Weighted Anderson clusters for the spin-(½, 1, ½) Heisenberg comb with two-spin teeth

Each cell n ∈ ℤ has spins aₙ, bₙ and cₙ of lengths ½, 1 and ½ (ħ = 1), and

H = Σₙ [aₙ·aₙ₊₁ + 2 aₙ·bₙ − bₙ·cₙ].

Bound the ground-state energy per cell, e, by sharing each coupling among its copies in a finite cluster, equally and then optimally.

Gaps and percentage ranges come from the printed, rounded bounds, and the ranges are rounded outwards (lower ends down, upper ends up).

If the translates of K add up to H, then e is at least K's lowest level. All bounds are verified and rounded outwards. On the consecutive sites a₁, b₁, c₁, a₂ (written a₁…a₂), equal shares give

K = a₁·a₂ + 2 a₁·b₁ − b₁·c₁.

For total spin 3/2, with a₁ + b₁ and a₁ + b₁ + c₁ of lengths (½, 1), (3/2, 1) or (3/2, 2), the matrix is [[−29/12, −5√2/12, −√30/12], [−5√2/12, 49/24, −√15/24], [−√30/12, −√15/24, 1/8]]. The sectors of K begin at −2.194 for total spin ½ (3 multiplets), −2.5763 for 3/2 (3) and 0.75 for 5/2 (1). The lowest is a root of 64λ³ + 16λ² − 356λ + 71. So e ≥ −2.577.

On a₁…b₂, equal shares give

K = a₁·a₂ + a₁·b₁ + a₂·b₂ − b₁·c₁.

The sectors of K begin at −2.5771 for total spin ½ (6 multiplets), −2.471 for 3/2 (7), −1.511 for 5/2 (4) and 0.75 for 7/2 (1). So e ≥ −2.578.

The lowest multiplet has ⟨a₁·b₁⟩ = −0.906 and ⟨a₂·b₂⟩ = −0.950. To first order, moving part of a positive coupling to a copy with a higher mean raises the level. Optimizing and rounding gives

K = a₁·a₂ + 1.75 a₁·b₁ + 0.25 a₂·b₂ − b₁·c₁.

The sectors of K begin at −2.562 for total spin ½, −2.490 for 3/2, −2.230 for 5/2 and 0.75 for 7/2. So e ≥ −2.562.

Matrix-product states of bond dimension χ give e ≤ −2.470 (χ = 2), −2.482 (χ = 4), −2.490 (χ = 8), −2.492 (χ = 16) and −2.493 (χ = 32 to 48). For 10 of the 20 clusters tried, picked by their results, the table has the lower bound with equal shares, that level's total spin, and the bound with optimized shares. A gap is the distance to −2.493 as a fraction of |e| ≈ 2.493.

cluster | spins | states | equal shares | total spin | gap | optimized | gap | time
a₁…a₂ | 4 | 24 | −2.577 | 3/2 | 3.4% | −2.577 | 3.4% | 0.01 s
a₁…b₂ | 5 | 72 | −2.578 | ½ | 3.4% | −2.562 | 2.8% | 0.01 s
a₁…c₂ | 6 | 144 | −2.562 | 0 | 2.8% | −2.562 | 2.8% | 0.01 s
a₁…a₃ | 7 | 288 | −2.548 | ½ | 2.2% | −2.528 | 1.4% | 0.05 s
c₁…a₄ | 8 | 576 | −2.548 | degenerate | 2.2% | −2.528 | 1.4% | 0.06 s
a₁…b₃ | 8 | 864 | −2.540 | ½ | 1.9% | −2.516 | 0.92% | 0.08 s
b₁…c₃ | 8 | 864 | −2.582 | 3/2 | 3.6% | −2.562 | 2.8% | 0.03 s
a₁…c₃ | 9 | 1728 | −2.520 | 1 | 1.1% | −2.510 | 0.68% | 0.09 s
a₁…a₄ | 10 | 3456 | −2.526 | 3/2 | 1.3% | −2.508 | 0.60% | 0.3 s
a₁…b₄ | 11 | 10368 | −2.526 | ½ | 1.3% | −2.506 | 0.52% | 2 s

So −2.506 ≤ e ≤ −2.493. The lower bound comes from the row a₁…b₄, whose shares are listed below. The cluster b₁…c₃, which cuts a₁·a₂, a₁·b₁ on the left and a₃·a₄ on the right, leaves an optimized gap of 0.069, which is 3.0 times the 0.023 of a₁…b₃, which cuts a₀·a₁ on the left and a₃·a₄, b₃·c₃ on the right. On a₁…c₃ optimizing gains 0.010. With the rest kept equal, reweighting aₙ·aₙ₊₁ alone recovers under 0.1% of the unrounded gain; aₙ·bₙ alone, 52%; bₙ·cₙ alone, 5% (separate gains need not add up).

On a₁…b₄, the rounded shares below, listed from left to right, prove e ≥ −2.506. At the optimum, some state of the lowest level gives all copies of a term one mean. The means are uncertified.

term | copies' means at equal shares | new shares | common mean at the optimum | trial state
aₙ·aₙ₊₁ | −0.20, −0.18, −0.18 | 0.36, 0.48, 0.16 | −0.172 | −0.153
aₙ·bₙ | −0.95, −0.92, −0.92, −0.98 | 0.23, 1.09, 0.63, 0.05 | −0.946 | −0.950
bₙ·cₙ | 0.45, 0.46, 0.45 | −0.11, −0.58, −0.31 | 0.441 | 0.440

The classical energy is −1.75, so fluctuations deepen it by 42.4 to 43.2%. Linear spin-wave theory gives −2.3668, above [−2.506, −2.493].

With coupling J on bₙ·cₙ, the cluster a₁…b₂ has these rounded best shares. The upper bounds use χ ≤ 16.

J | equal-share bound | shares of aₙ·bₙ | e ≥ | e ≤
−0.25 | −2.244 | 1.375, 0.625 | −2.242 | −2.178
−0.5 | −2.350 | 1.5, 0.5 | −2.344 | −2.279
−1.5 | −2.814 | 1.75, 0.25 | −2.788 | −2.716
−2 | −3.055 | 1.75, 0.25 | −3.020 | −2.947